Is there a gap in a qutrit chain with the moves 01 ↔ 10 and 02 ↔ 20?

Each site of an infinite chain has the states |0⟩, |1⟩, |2⟩, and H = Σhᵢ, where hᵢ acts on 2 consecutive sites as P₁ + P₂ + (1/2)P₃, with orthogonal projectors on
P₁: |01⟩ − 3|10⟩
P₂: |02⟩ − |20⟩
P₃: the span of |12⟩, |22⟩
Bound Δ, the infimum of the positive spectrum over all finite defects and domain walls between zero-energy states.

Lower bounds on the levels εₘ are rounded down.

The moves conserve the counts N(1) and N(2). Up to period 3, the repeating patterns on which no term acts are 0 and 1.

On 3 sites, h₁+h₂ splits the strings on which it acts into connected classes:
001 010 100 (and 1 more with this spectrum): [[1,−3,0], [−3,10,−3], [0,−3,9]]/10, eigenvalues 0, 7/10, 13/10
002 020 200: [[1,−1,0], [−1,2,−1], [0,−1,1]]/2, eigenvalues 0, 1/2, 3/2
012 102 120: [[6,−3,0], [−3,14,−5], [0,−5,10]]/10, characteristic polynomial 10x³ − 30x² + 25x − 6, eigenvalues 0.430, 0.778, 1.79
021 201 210: [[5,−5,0], [−5,6,−3], [0,−3,9]]/10, characteristic polynomial x(20x² − 40x + 19), eigenvalues 0, (10 − √5)/10, (10 + √5)/10
022 202 220: [[2,−1,0], [−1,2,−1], [0,−1,2]]/2, characteristic polynomial (x − 1)(2x² − 4x + 1), eigenvalues (2 − √2)/2, 1, (2 + √2)/2
112 (and 3 more with this spectrum): 1/2
122 (and 1 more with this spectrum): 1

Lower bounds. Let εₘ be the least nonzero level of m consecutive terms with open ends. Terms more than 1 apart commute, so their products are ≥ 0, and ‖h‖ ≤ 1. Squaring the block and adding its translates, as Knabe did, then gives Δ ≥ (mεₘ − 1)/(m − 1), which no length below makes positive. A semidefinite program also looks for a γ for which H² − γH splits into positive m-term pieces and positive distant products, so Δ ≥ γ.
m | largest matrix | εₘ ≥ | in the class of | unknowns in the program | γ | seconds
2 | 3 | 0.2928 | 022 | 4 | none | 0.02
3 | 6 | 0.1909 | 0022 | 30 | none | 0.06
4 | 10 | 0.1339 | 00022 | 170 | none | 0.1
5 | 20 | 0.0990 | 000022 | – | not run | 0.1
6 | 35 | 0.0761 | 0000022 | – | not run | 0.3
7 | 70 | 0.0603 | 00000022 | – | not run | 0.6

Upper bounds. H maps a finite defect in such patterns only to other shapes and positions of it, and any positive level among these is at least Δ (z is the Bloch phase per step, tried at ±1). A search of hundreds of defects for low levels gave these examples:
- …000 1 000… only hops, in steps of 1. On it 10H = 10 − 3z − 3z⁻¹. At z = 1 this is 2/5.
- …000 2 000… only hops, in steps of 1. On it 2H = 2 − z − z⁻¹. Its rank is 0 at z = 1 but 1 at z = −1. So a band rises continuously from zero, as about 0.50 times the squared change in wave number.

Hence Δ = 0, and no block of any length could give a positive bound.